2 + 6 + 4 unequal charges on the sphere S² with the Coulomb repulsion 1/r

12 classical particles lie on the unit sphere in ℝ³: 2 of kind A with charge q = 1, 6 of kind B with charge q = 3 and 4 of kind C with charge q = 10. A pair at chord distance r has the energy qq′ times 1/r. Enclose the lowest total energy E₀.

Bounds are rounded outwards (lower ones down, upper ones up). Unless stated otherwise, gaps come from the printed bounds.

With t = x·y = 1 − r²/2, two unit charges have f(t) = 1/(2 − 2t)^(1/2). The zonal polynomials of S² are P₁ = t, P₂ = (3t² − 1)/2, P₃ = (5t³ − 3t)/2, P₄ = (35t⁴ − 30t² + 3)/8, … By the addition theorem, Σ_ij z_i z_j P_k(t_ij) ≥ 0 for any weights z.

First take z = q. Then any h = Σ c_k P_k ≤ f with c₁, c₂, … ≥ 0 gives E₀ ≥ [3600c₀ − 456h(1)]/2, as Σq = 60 and Σq² = 456. That is the Delsarte–Yudin problem for M = 150/19 ≈ 7.895 equal particles. If their low multipoles vanished, a particle's partners would have Σ t^j = M⟨t^j⟩ − 1, with the uniform average ⟨t^j⟩, that is −1, 1.6316, −1, 0.5789, … The best h of degree m touches f at the nodes t of their Gauss or Radau rule, with weights w, and proves 228 Σ w f. The table uses the unrounded t and w.
m | t (w) | f(t) | lower bound
1 | −0.145 (6.89) | 0.6608 | 1038.7
2 | −1 (1.57), 3/28 (5.32) | 0.5000, 0.7483 | 1087.4
3 | −0.734 (2.64), 0.221 (4.25) | 0.5369, 0.8011 | 1100.2

A single h touches f at the same t for all pairs, whatever their charges. Instead give pairs of the kinds a and b their own h_ab = c_ab + Σ G_k[a, b] P_k ≤ f. If the matrices G_k are positive semidefinite, each multipole term T_k = ½ Σ_ij q_i q_j G_k[a_i, a_j] P_k(t_ij) is nonnegative, and E is a constant plus Σ_pairs qq′(f − h_ab) + Σ T_k. A certificate of degree 3, checked in interval arithmetic, is
h_AA = 0.8108 + 0.63 P₁ + 0.408 P₂ + 0.295 P₃
h_AB = 0.8227 + 0.593 P₁ + 0.362 P₂ + 0.214 P₃
h_AC = 0.8141 + 0.492 P₁ + 0.235 P₂ + 0.085 P₃
h_BB = 0.8249 + 0.559 P₁ + 0.323 P₂ + 0.156 P₃
h_BC = 0.8059 + 0.464 P₁ + 0.209 P₂ + 0.062 P₃
h_CC = 0.7749 + 0.386 P₁ + 0.136 P₂ + 0.025 P₃
The G_k pass an exact positivity test, with determinants 4.2×10⁻⁷, 3.8×10⁻⁷, 8.0×10⁻⁸. The constant is qq′c_ab for each pair, less ½q² Σ_k G_k[a, a] for each particle:
E₀ ≥ 1 × 0.8108 + 36 × 0.8227 + 80 × 0.8141 + 135 × 0.8249 + 720 × 0.8059 + 600 × 0.7749 − 1 × 1.333 − 27 × 1.038 − 200 × 0.547 = 1113.3465.

Semidefinite programs give the best certificates. The middle columns are the dual optimum's nearest shell with at least 0.05 partners, as t (partners), and are uncertified.
degree | A around A | A around B | A around C | B around B | B around C | C around C | lower bound | seconds
1 | 0.091 (1) | 0.058 (2) | −0.066 (2) | 0.024 (5) | −0.105 (6) | −0.252 (3) | 1041.9 | 0.07
2 | 0.45 (1) | 0.404 (1.7) | 0.225 (1.39) | 0.355 (4.53) | 0.163 (4.12) | −0.08 (2.68) | 1094.2 | 0.1
3 | 0.695 (1) | 0.636 (1.25) | 0.38 (0.92) | 0.57 (2.5) | 0.292 (3.68) | −0.053 (2.33) | 1113.66 | 0.2
4 | 0.788 (1) | 0.712 (0.73) | 0.417 (1.11) | 0.62 (2.13) | 0.305 (3.73) | −0.073 (2.28) | 1116.60 | 0.3
5 | 0.812 (1) | 0.727 (0.54) | 0.465 (1.09) | 0.625 (1.63) | 0.332 (3.89) | −0.052 (1.86) | 1118.23 | 0.3
9 | 0.834 (0.22) | 0.738 (0.33) | 0.508 (1.24) | 0.617 (1.62) | 0.345 (3.81) | −0.017 (1.45) | 1119.122 | 0.5
16 | 0.834 (0.21) | 0.738 (0.34) | 0.508 (1.24) | 0.617 (1.62) | 0.345 (3.81) | −0.017 (1.45) | 1119.122 | 0.8

The best of 800 numerical descents (point group C2) has its nearest pairs in these ranges (up to four in a row).
pairs | t (partners) | energy of all such pairs
A around A | −0.55 (1) | 0.568
A around B | 0.75 (0.33), 0.68 (0.33), 0.11 (0.33), −0.04 (0.33) | 31.867
A around C | 0.53 (0.5), 0.47 (0.5), −0.43 (0.5), −0.88 (0.5) | 62.177
B around B | 0.66 to 0.58 (2), −0.09 (0.33), −0.48 (0.67), −0.68 (0.67) | 107.748
B around C | 0.39 to 0.33 (3), −0.13 (0.5), −0.29 to −0.31 (1), −0.46 (0.5) | 532.876
C around C | −0.02 (2), −0.73 (0.5), −1 (0.5) | 384.488
So 1119.122 ≤ E₀ ≤ 1119.724. Relative to the correlation energy (the 452.3 saved over random positions), the gap is 4.3% with a single h of degree 3, and with matrices 17% at degree 1, 5.6% at 2, 1.3% at 3, 0.69% at 4, 0.33% at 5, 0.13% at 9 and 0.13% at 16.

From unrounded values, the last gap comes from f − h on BC pairs (27%), T₁ (19%), f − h on CC pairs (17%), T₄ (7%) and other terms, each no larger (30% in all). In the degree-16 certificate, the top eigenvectors of G₁, G₂, …, times the charges, weight a C 7.29, 5, 2.52, 0.4, −1.11, −1.62, −0.92 times as much as an A, against the charge ratio 10.